Two-dimensional He in a trap: bounding the mean distance between the electrons from both sides by a moment bootstrap

Electrons 1 and 2 move in the xy plane around a fixed nucleus of charge 2. Their distances from it are a and b, and from each other u, and ∇ acts on the coordinates of both. A harmonic trap of frequency 3 pulls both towards the nucleus. E is the ground-state energy. In atomic units
  H = −∇²/2 + V, with V = −2/a − 2/b + 1/u + 9a²/2 + 9b²/2.
Take it as known from a trial state that E ≤ −10.787. The trial state's other means are not bounds, however. The task is to bound the mean distance between the electrons in the exact state, without a basis set.

Use Hylleraas's coordinates s = a + b, t = a − b and u. Let p = ab, and let c = (a² + b² − u²)/(2ab) be the cosine of the angle at the nucleus. So V = 1/u − 2s/p + 9s²/4 + 9t²/4, and the configurations are |t| ≤ u ≤ s. The lowest state is unique and has no nodes, so it is a function of s, t and u that is even in t. With Δ = ∇²,
  |∇s|² = 2, |∇t|² = 2, |∇u|² = 2, ∇s·∇t = 0, ∇s·∇u = s(1 − c)/u, ∇t·∇u = t(1 + c)/u, Δs = s/p, Δt = −t/p, Δu = 2/u.
The quantity to bound is the mean of O = u. In the trial state, which comes from a large variational calculation, this mean is about 0.414 (computed).

Let ψ be the lowest state, ⟨X⟩ the mean of X with weight |ψ|², and g = ∇ ln ψ. For any function f, ⟨f(H − E)⟩ = 0, which after integrating by parts reads
  ⟨f|g|²/2 + f(V − E) − Δf/4⟩ = 0.
For any vector field Y, integrating by parts gives
  ⟨Y·g + div Y/2⟩ = 0,
where div(h∇v) = ∇h·∇v + hΔv. Here Y and ∇f must stay bounded near the charges, have no jumps, and grow at most like a power, so that no boundary term is left. The bootstrap keeps a few of these identities, forgets that they come from a wave function, and allows any probability distribution of the configuration and of g that satisfies them. The bound is the most extreme mean of any allowed distribution. An identity that this distribution already satisfies can't improve it alone. One that it violates may not either, if other distributions tie with it. To prove a bound, add the identities with multipliers, so that f and Y become sums, and κ multiplies the virial theorem, ⟨|g|²/2 − V′/2⟩ = 0, where V′ is the derivative of V with respect to a dilation, which multiplies each term by its degree in length. Completing the square in g gives
  ⟨f(V − E) − κV′/2 − Δf/4 + div Y/2 − |Y|²/(2(f + κ))⟩ ≤ 0, provided that f ≥ 0 and f + κ ≥ 0.
As f ≥ 0, this stays true with E raised to −10.787. Call the function in these brackets U. Then if O + U ≥ C everywhere, ⟨O⟩ ≥ C, and if O − U ≤ C everywhere, ⟨O⟩ ≤ C. “Proved” means that this was verified rigorously for all configurations by Bernstein subdivision. Proved bounds are rounded outwards. Limits are for ε → 0⁺, and a vanishing probability can still add to a mean that is large there. The distributions are rounded, so they meet even the kept identities only to within about 3% of their terms.

Each round scans a list of 25 simple identities for single additions, taking each f with its matching Y. It also looks for groups, by adding all the identities up to some degree and, if they gain, dropping the least useful in turn. It sets aside additions that gain too little, are numerically doubtful, or would bring more than 8 new identities or 18 in all. Of the rest it keeps the one with the largest estimate of ln(old gap/new gap)/(n + 1), even if another has a better bound. Here n is the number of identities added, and the gap is to the trial state's mean of O. Any other additions shown are picked afterwards, and only if their bounds are worse and don't nearly tie. The tests on the distributions also come afterwards, and play no part in the choice.

First the lower bound. Start with (1) and (2):
  (1) f = 1: ⟨|g|²⟩/2 + ⟨1/u⟩ − 2⟨s/p⟩ + 9⟨s²⟩/4 + 9⟨t²⟩/4 − E = 0.
  (2) Y = ∇s: ⟨∇s·g⟩ + ⟨s/p⟩/2 = 0.
With f = 0.05 and Y = 0.2∇s, ⟨O⟩ ≥ 0.19 is proved.
The allowed distribution with the smallest ⟨O⟩ is about this one (computed), which no wave function has:
  probability 1 at s = 0.248, t = 0, u = 0.197 (105° apart as seen from the nucleus), with g = −4∇s

Round 1. Some of the candidate identities, tested on this distribution with E = −10.787:
  (3) Y = s∇u: ⟨s∇u·g⟩ + ⟨s(3 − c)/u⟩/2 = 0.
    Here the left side is −1.58 + 2.05 ≈ 0.47.
  (4) Y = ∇u: ⟨∇u·g⟩ + ⟨1/u⟩ = 0.
    Here the left side is −6.35 + 5.08 ≈ −1.27.
  (5) Y = u∇u: ⟨u∇u·g⟩ + 2 = 0.
    Here the left side is −1.25 + 2.00 ≈ 0.75.
  (6) f = s: ⟨s|g|²⟩/2 + ⟨s/u⟩ − ⟨s/p⟩/4 − 2⟨s²/p⟩ + 9⟨s³⟩/4 + 9⟨st²⟩/4 − E⟨s⟩ = 0.
    Here the left side is 3.97 + 1.26 − 4.03 − 8.00 + 0.03 + 0 + 2.68 ≈ −4.09.
  (7) Y = s∇s: ⟨s∇s·g⟩ + 1 + ⟨s²/p⟩/2 = 0.
    Here the left side is −1.98 + 1.00 + 2.00 ≈ 1.02.
  (8) The virial theorem, from ⟨[H, G]⟩ = 0 for the generator G of dilations: ⟨|g|²⟩/2 + ⟨1/u⟩/2 − ⟨s/p⟩ − 9⟨s²⟩/4 − 9⟨t²⟩/4 = 0.
    Here the left side is 16.0 + 2.5 − 16.1 − 0.1 + 0 ≈ 2.3.
Adding identities to those kept so far would give (computed):
  (3): ⟨O⟩ ≥ 0.211
  (4), (5), (6), (7) and (8): ⟨O⟩ ≥ 0.341
  (8): ⟨O⟩ ≥ 0.216
  (4): no gain (meaning under about 1% of what is left to gain)
Keep (4), (5), (6), (7) and (8). Leaving one of them out would give, for example (computed):
  (4), (5), (6) and (7) alone: ⟨O⟩ ≥ 0.283
  (4), (5), (6) and (8) alone: ⟨O⟩ ≥ 0.287
With f = 0.0004 + 0.075s, Y = (0.12 + 0.3s)∇s + (0.08u − 0.015)∇u and κ = 0.04, ⟨O⟩ ≥ 0.338 is proved.
The allowed distribution with the smallest ⟨O⟩ is about this one (computed), which no wave function has:
  probability 0.44 at s = 0.53, t = 0.03, u = 0.53 (in line on opposite sides of the nucleus), with g = −3.48∇s − 0.34∇u
  probability 0.29 at s = 0.604, t = 0, u = 0.264 (52° apart as seen from the nucleus), with g = −3.51∇s − 0.071∇u
  probability 0.27 at s = 0.195, t = 0.119, u = 0.119 (in line on the same side of the nucleus), with g = −3.24∇s + 0.1∇u

Round 2. Some of the candidate identities, tested on this distribution with E = −10.787:
  (9) Y = t∇t: ⟨t∇t·g⟩ + 1 − ⟨t²/p⟩/2 = 0.
    Here the left side is 0.006 + 1.00 − 0.32 ≈ 0.69.
  (10) f = u²: ⟨u²|g|²⟩/2 − 2 + ⟨u⟩ − 2⟨su²/p⟩ + 9⟨s²u²⟩/4 + 9⟨t²u²⟩/4 − E⟨u²⟩ = 0.
    Here the left side is 2.10 − 2.00 + 0.34 − 2.39 + 0.10 + 0.0004 + 1.59 ≈ −0.26.
  (11) Y = u²∇s: ⟨u²∇s·g⟩ + ⟨s(1 − c)⟩ + ⟨su²/p⟩/2 = 0.
    Here the left side is −1.11 + 0.53 + 0.60 ≈ 0.02.
  (3) as above.
    Here the left side is −2.33 + 2.11 ≈ −0.22.
  (12) Y = u²∇u: ⟨u²∇u·g⟩ + 3⟨u⟩ = 0.
    Here the left side is −1.01 + 1.03 ≈ 0.02.
  (13) Y = su∇s: ⟨su∇s·g⟩ + ⟨s²(1 − c)/u⟩/2 + ⟨u⟩ + ⟨s²u/p⟩/2 = 0.
    Here the left side is −1.31 + 0.31 + 0.34 + 0.72 ≈ 0.06.
  (14) Y = su∇u: ⟨su∇u·g⟩ + ⟨s(5 − c)⟩/2 = 0.
    Here the left side is −1.09 + 1.19 ≈ 0.10.
  (15) f = s²: ⟨s²|g|²⟩/2 − 1 + ⟨s²/u⟩ − ⟨s²/p⟩/2 − 2⟨s³/p⟩ + 9⟨s⁴⟩/4 + 9⟨s²t²⟩/4 − E⟨s²⟩ = 0.
    Here the left side is 3.24 − 1.00 + 0.72 − 2.32 − 3.94 + 0.17 + 0.0006 + 2.59 ≈ −0.54.
  (16) Y = s²∇s: ⟨s²∇s·g⟩ + 2⟨s⟩ + ⟨s³/p⟩/2 = 0.
    Here the left side is −1.76 + 0.92 + 0.99 ≈ 0.15.
  (17) Y = t²∇u: ⟨t²∇u·g⟩ + ⟨t²(2 + c)/u⟩ = 0.
    Here the left side is −0.0023 + 0.0971 ≈ 0.0948.
Adding identities to those kept so far would give (computed):
  (9): ⟨O⟩ ≥ 0.343
  (10) and (11): no gain
  (3), (9), (10), (12), (13), (14), (15) and (16): ⟨O⟩ ≥ 0.384
  (15) and (16): ⟨O⟩ ≥ 0.342
  (17): no gain
Keep (3), (9), (10), (12), (13), (14), (15) and (16). Leaving one of them out would give, for example (computed):
  (3), (9), (10), (12), (13), (14) and (15) alone: ⟨O⟩ ≥ 0.365
  (3), (9), (10), (12), (13), (14) and (16) alone: ⟨O⟩ ≥ 0.362
With f = 0.00012 + 0.0335s + 0.06s² − 0.06u², Y = (0.101 + 0.21s + 0.3s² − 0.27su)∇s + 0.035t∇t + (−0.016 − 0.056s + 0.0925u + 0.13su − 0.17u²)∇u and κ = 0.04, ⟨O⟩ ≥ 0.382 is proved.
One more round was tried, but did not end in a better proved bound.

Now the upper bound. Start with (1) and (2).
With f = 0.175 and Y = 0.7∇s, ⟨O⟩ ≤ 1.42 is proved.
The allowed distribution with the largest ⟨O⟩ is about this one (computed), which no wave function has:
  probability 1 at s = 1.4, t = 0, u = 1.4 (in line on opposite sides of the nucleus), with g = −4∇s
  probability 6.6ε at s = 1 + ε, t = 1, u = 1 (electron 2 at the nucleus, in line on the same side of the nucleus), with g = −4∇s

Round 1. Some of the candidate identities, tested on this distribution with E = −10.787:
  (18) f = u: ⟨u|g|²⟩/2 − ⟨1/u⟩/2 + 1 − 2⟨su/p⟩ + 9⟨s²u⟩/4 + 9⟨t²u⟩/4 − E⟨u⟩ = 0.
    Here the left side is 22.4 − 0.4 + 1.0 − 34.4 + 6.2 + 0 + 15.1 ≈ 9.9.
  (19) Y = u∇s: ⟨u∇s·g⟩ + ⟨s(1 − c)/u⟩/2 + ⟨su/p⟩/2 = 0.
    Here the left side is −11.2 + 1.0 + 8.6 ≈ −1.6.
  (9) as above.
    Here the left side is 0 + 1.00 − 6.60 ≈ −5.60.
  (4) as above.
    Here the left side is −8.00 + 0.71 ≈ −7.29.
  (6) as above.
    Here the left side is 22.4 + 1.0 − 4.0 − 34.4 + 6.2 + 0 + 15.1 ≈ 6.3.
  (7) as above.
    Here the left side is −11.2 + 1.0 + 8.6 ≈ −1.6.
Adding identities to those kept so far would give (computed):
  (9), (18) and (19): ⟨O⟩ ≤ 0.55
  (4): ⟨O⟩ ≤ 1.00
  (6) and (7): no gain
  (19): no gain
Keep (9), (18) and (19). Leaving one of them out would give, for example (computed):
  (18) and (19) alone: ⟨O⟩ ≤ 1.00
  (9) and (18) alone: ⟨O⟩ ≤ 0.71
With f = 0.0525 + 0.104u and Y = (0.21 + 0.25u)∇s − 0.18t∇t, ⟨O⟩ ≤ 0.554 is proved.
The allowed distribution with the largest ⟨O⟩ is about this one (computed), which no wave function has:
  probability 0.62 at s = 0.62, t = 0, u = 0.62 (in line on opposite sides of the nucleus), with g = −3.12∇s
  probability 0.38 at s = 0.557, t = 0.44, u = 0.44 (in line on the same side of the nucleus), with g = −3.26∇s + 0.81∇t
  probability 1.4ε at s = 0.5 + ε, t = 0, u = ε (electrons 1 and 2 together), with g = −4∇s
  probability 0.65ε² at s = ε + ε², t = ε, u = ε (both at the nucleus, in line on the same side of the nucleus), with g = −4∇s

Round 2. Some of the candidate identities, tested on this distribution with E = −10.787:
  (8) as above.
    Here the left side is 10.3 + 1.6 − 12.6 − 0.8 − 0.2 ≈ −1.7.
  (3) as above.
    Here the left side is −2.06 + 2.42 ≈ 0.36.
  (4) as above.
    Here the left side is −3.25 + 3.26 ≈ 0.01.
  (13) as above.
    Here the left side is −2.09 + 0.38 + 0.55 + 1.66 ≈ 0.50.
Adding identities to those kept so far would give (computed):
  (8): ⟨O⟩ ≤ 0.528
  (3): no gain
  (4): no gain
  (13): ⟨O⟩ ≤ 0.506
Keep (13). With f = 0.054 + 0.108u and Y = (0.231 + 0.18u + 0.12su)∇s − 0.17t∇t, ⟨O⟩ ≤ 0.509 is proved.
The allowed distribution with the largest ⟨O⟩ is about this one (computed), which no wave function has:
  probability 0.39 at s = 0.499, t = 0.384, u = 0.384 (in line on the same side of the nucleus), with g = −3.38∇s + 0.68∇t
  probability 0.25 at s = 0.36, t = 0.1, u = 0.36 (in line on opposite sides of the nucleus), with g = −3.35∇s + 0.18∇t
  probability 0.18 at s = 0.37, t = 0.15, u = 0.37 (in line on opposite sides of the nucleus), with g = −3.34∇s + 0.27∇t
  probability 0.18 at s = 1.1, t = 0, u = 1.1 (in line on opposite sides of the nucleus), with g = −3.32∇s
  probability 1.3ε at s = 0.5 + ε, t = 0, u = ε (electrons 1 and 2 together), with g = −4.28∇s

Round 3. Some of the candidate identities, tested on this distribution with E = −10.787:
  (11) as above.
    Here the left side is −2.22 + 0.71 + 1.32 ≈ −0.19.
  (20) Y = tu∇t: ⟨tu∇t·g⟩ + ⟨t²(1 + c)/u⟩/2 + ⟨u⟩ − ⟨t²u/p⟩/2 = 0.
    Here the left side is 0.087 + 0.150 + 0.504 − 0.476 ≈ 0.265.
  (21) f = t²: ⟨t²|g|²⟩/2 − 1 + ⟨t²/u⟩ + ⟨t²/p⟩/2 − 2⟨st²/p⟩ + 9⟨s²t²⟩/4 + 9⟨t⁴⟩/4 − E⟨t²⟩ = 0.
    Here the left side is 0.76 − 1.00 + 0.17 + 1.25 − 2.43 + 0.03 + 0.02 + 0.69 ≈ −0.51.
  (22) Y = t²∇s: ⟨t²∇s·g⟩ + ⟨st²/p⟩/2 = 0.
    Here the left side is −0.433 + 0.606 ≈ 0.173.
  (14) as above.
    Here the left side is −1.73 + 1.45 ≈ −0.28.
  (23) Y = st∇t: ⟨st∇t·g⟩ + ⟨s⟩ − ⟨st²/p⟩/2 = 0.
    Here the left side is 0.110 + 0.549 − 0.606 ≈ 0.053.
  (8) as above.
    Here the left side is 11.5 + 1.8 − 13.7 − 0.8 − 0.1 ≈ −1.3.
  (4) as above.
    Here the left side is −3.54 + 3.66 ≈ 0.12.
Adding identities to those kept so far would give (computed):
  (8), (11), (14), (20), (21), (22) and (23): ⟨O⟩ ≤ 0.440
  (4): no gain
  (8): ⟨O⟩ ≤ 0.498
Keep (8), (11), (14), (20), (21), (22) and (23). Leaving one of them out would give, for example (computed):
  (8), (11), (14), (20), (21) and (22) alone: ⟨O⟩ ≤ 0.455
  (11), (14), (20), (21), (22) and (23) alone: ⟨O⟩ ≤ 0.444
With f = 0.0545 + 0.0978u + 0.067t², Y = (0.2 + 0.21u + 0.04su + 0.3t² + 0.08u²)∇s + (−0.105t − 0.15st + 0.29tu)∇t − 0.03su∇u and κ = −0.01, ⟨O⟩ ≤ 0.441 is proved.
The allowed distribution with the largest ⟨O⟩ is about this one (computed), which no wave function has:
  probability 0.377 at s = 0.671, t = 0.415, u = 0.552 (87° apart as seen from the nucleus), with g = −3.7∇s + 0.17∇t + 0.1∇u
  probability 0.21 at s = 0.69, t = 0.23, u = 0.23 (in line on the same side of the nucleus), with g = −3.9∇s + 0.46∇t + 0.067∇u
  probability 0.2 at s = 0.12, t = 0, u = 0.12 (in line on opposite sides of the nucleus), with g = −4.04∇s + 0.0077∇u
  probability 0.11 at s = 1, t = 0, u = 1 (in line on opposite sides of the nucleus), with g = −3.72∇s + 0.21∇u
  probability 0.082 at s = 0.55, t = 0.49, u = 0.55 (in line on opposite sides of the nucleus), with g = −3.71∇s + 0.12∇t + 0.079∇u
  probability 0.021 at s = 0.75, t = 0, u = 0.06 (9° apart as seen from the nucleus), with g = −4.26∇s + 0.027∇u

Round 4. Some of the candidate identities, tested on this distribution with E = −10.787:
  (6) as above.
    Here the left side is 8.2 + 1.7 − 3.8 − 12.6 + 0.7 + 0.1 + 6.4 ≈ 0.7.
  (7) as above.
    Here the left side is −4.40 + 1.00 + 3.15 ≈ −0.25.
  (16) as above.
    Here the left side is −3.09 + 1.19 + 1.88 ≈ −0.02.
  (4) as above.
    Here the left side is −4.26 + 3.87 ≈ −0.39.
  (5) as above.
    Here the left side is −2.07 + 2.00 ≈ −0.07.
  (15) as above.
    Here the left side is 5.75 − 1.00 + 1.12 − 3.15 − 7.53 + 0.56 + 0.09 + 4.52 ≈ 0.36.
  (3) as above.
    Here the left side is −2.15 + 2.35 ≈ 0.20.
Adding identities to those kept so far would give (computed):
  (4): ⟨O⟩ ≤ 0.4377
  (5): ⟨O⟩ ≤ 0.4390
  (6) and (7): ⟨O⟩ ≤ 0.4368
  (6), (7), (15) and (16): ⟨O⟩ ≤ 0.4327
  (3): no gain
Keep (6), (7), (15) and (16). Leaving one of them out would give, for example (computed):
  (6), (7) and (16) alone: ⟨O⟩ ≤ 0.4368
  (6), (7) and (15) alone: ⟨O⟩ ≤ 0.4364
With f = 0.05577 − 0.034s + 0.082u + 0.033s² + 0.069t², Y = (0.183 − 0.13s + 0.19u + 0.15s² + 0.3t² + 0.11u²)∇s + (−0.0933t − 0.21st + 0.36tu)∇t − 0.05su∇u and κ = −0.012, ⟨O⟩ ≤ 0.4335 is proved.

Together, 0.382 ≤ ⟨O⟩ ≤ 0.4335.